Ten quantum particles joined as a tree with six leaves: bounds from springs

Ten distinguishable particles of mass 1, except that number 10 has mass 4, move in the three-dimensional continuum at zero total momentum. They are bonded along 1–2, 1–3, 1–4, 2–5, 2–8, 5–6, 5–7, 8–9, 8–10, and H = Σpᵢ²/2mᵢ + Σ_bonds v(r), with ħ = 1. Bound the ground-state energy E for v = −1/r and v = r⁶.

Bounds are rounded outwards (lower ones down, upper ones up), and the constants in their formulas in the safe direction. Percentages come from the printed numbers.

If the kinetic energy is at least Σap², with each p conjugate to its bond, then E is at least the sum of the lowest levels e(a) of ap² + v. The naive split divides each particle's 1/2m equally among its bonds. Any springs kr²/2 on the bonds give a split that wastes nothing: if their ground state has ⟨r²⟩ = (3/2)D on a bond, then a = kD²/2 and p = Σₗ⟨rₗ·r⟩pₗ/⟨r²⟩ (optimized Hall–Post). In the tables D, a and e are rounded down in turn, and sums count each bond of a row. For k = 1 the normal modes' z = ω² solve (z − 1)²(z² − 4z + 1)(4z⁵ − 45z⁴ + 170z³ − 248z² + 120z − 13) = 0, and are 0.151, 0.268, 0.630, 1, 1, 1.94, 3.57, 3.73, 4.97, so Σω = ΣD ≈ 11.14.
bonds | naive a | D | a
1–2, 2–5 | 1/6 + 1/6 = 1/3 | 1.19530 | 0.71437
1–3, 1–4, 5–6, 5–7 | 1/6 + 1/2 = 2/3 | 1.32541 | 0.87835
2–8 | 1/6 + 1/6 = 1/3 | 1.17268 | 0.68758
8–9 | 1/6 + 1/2 = 2/3 | 1.31773 | 0.86820
8–10 | 1/6 + 1/8 = 7/24 | 0.95690 | 0.45782

For v = −1/r, scaling gives e(a) = −0.25/a. The best springs obey k ∝ 1/D^(3/2), solved by iteration (0.1 s) and rounded.
bond | naive e | e at k = 1 | tuned k | D | a | e
1–2 (×2) | −0.7500 | −0.3500 | 0.36 | 2.0154 | 0.7311 | −0.3420
1–3 (×4) | −0.3750 | −0.2847 | 0.22 | 2.7928 | 0.8579 | −0.2915
2–8 | −0.7500 | −0.3636 | 0.46 | 1.7171 | 0.6781 | −0.3687
8–9 | −0.3750 | −0.2880 | 0.27 | 2.4359 | 0.8010 | −0.3122
8–10 | −0.8572 | −0.5461 | 1 | 1.0216 | 0.5218 | −0.4792
Summing over bonds gives E ≥ −4.9822 (naive), −3.0365 (k = 1) and −3.0101 (tuned k). Parabolas α + 0.0782 kr²/2 that touch v lie above it, so envelope theory gives Σα + (3/2)Σω ≤ −4.0127 + 9.5672 × √0.0782, and E ≤ −1.3373. A Gaussian with variances sD has ⟨H⟩ ≤ 2.3918/s − 4.9432/√s, so E ≤ −2.5540 at s = 0.936. Write it as exp(−ρ²/4s). Any function of this hyperradius ρ sees at most −0.35435∇² − 24.964/ρ in 27 dimensions, the operator that reproduces those terms, so E ≤ −2.6016. On a tree, a product of two-body ground states has no cross terms, so E ≤ 8 e(1) + e(5/8) ≤ −2.4000.
Thus −3.0101 ≤ E ≤ −2.6016. Relative to the best upper bound, the three splits fall short by 92%, 17% and 16%, and the envelope misses by 49%. Tuning the springs closes 6% of the gap left at k = 1.

For v = r⁶, scaling gives e(a) ≥ 4.33859 a^(3/4). The best springs obey k ∝ D², solved by iteration (0.1 s) and rounded.
bond | naive e | e at k = 1 | tuned k | D | a | e
1–2 (×2) | 1.903 | 3.3712 | 0.9 | 1.25533 | 0.70913 | 3.3526
1–3 (×4) | 3.200 | 3.9364 | 1 | 1.32819 | 0.88204 | 3.9487
2–8 | 1.903 | 3.2759 | 0.89 | 1.24902 | 0.69422 | 3.2996
8–9 | 3.200 | 3.9022 | 1 | 1.32891 | 0.88300 | 3.9520
8–10 | 1.721 | 2.4147 | 0.7 | 1.11860 | 0.43794 | 2.3356
Summing over bonds gives E ≥ 23.430 (naive), 32.0808 (k = 1) and 32.0872 (tuned k). Parabolas α + 4.88 kr²/2 that touch v lie below it, so envelope theory gives Σα + (3/2)Σω ≥ −11.932 + 16.193 × √4.88, and E ≥ 23.839. A Gaussian with variances sD has ⟨H⟩ ≤ 4.0485/s + 1997.6 s³, so E ≤ 33.483 at s = 0.161. Functions of its hyperradius see at most −0.59978∇² + 0.082298 ρ⁶ in 27 dimensions, so E ≤ 33.199. On a tree, a product of two-body ground states has no cross terms, so E ≤ 8 e(1) + e(5/8) ≤ 37.759, as e(1) ≤ 4.3386.
Thus 32.0872 ≤ E ≤ 33.199. Relative to the best upper bound, the three splits fall short by 29%, 3.4% and 3.3%, and the envelope misses by 28%. Tuning the springs closes under 1% of the gap left at k = 1.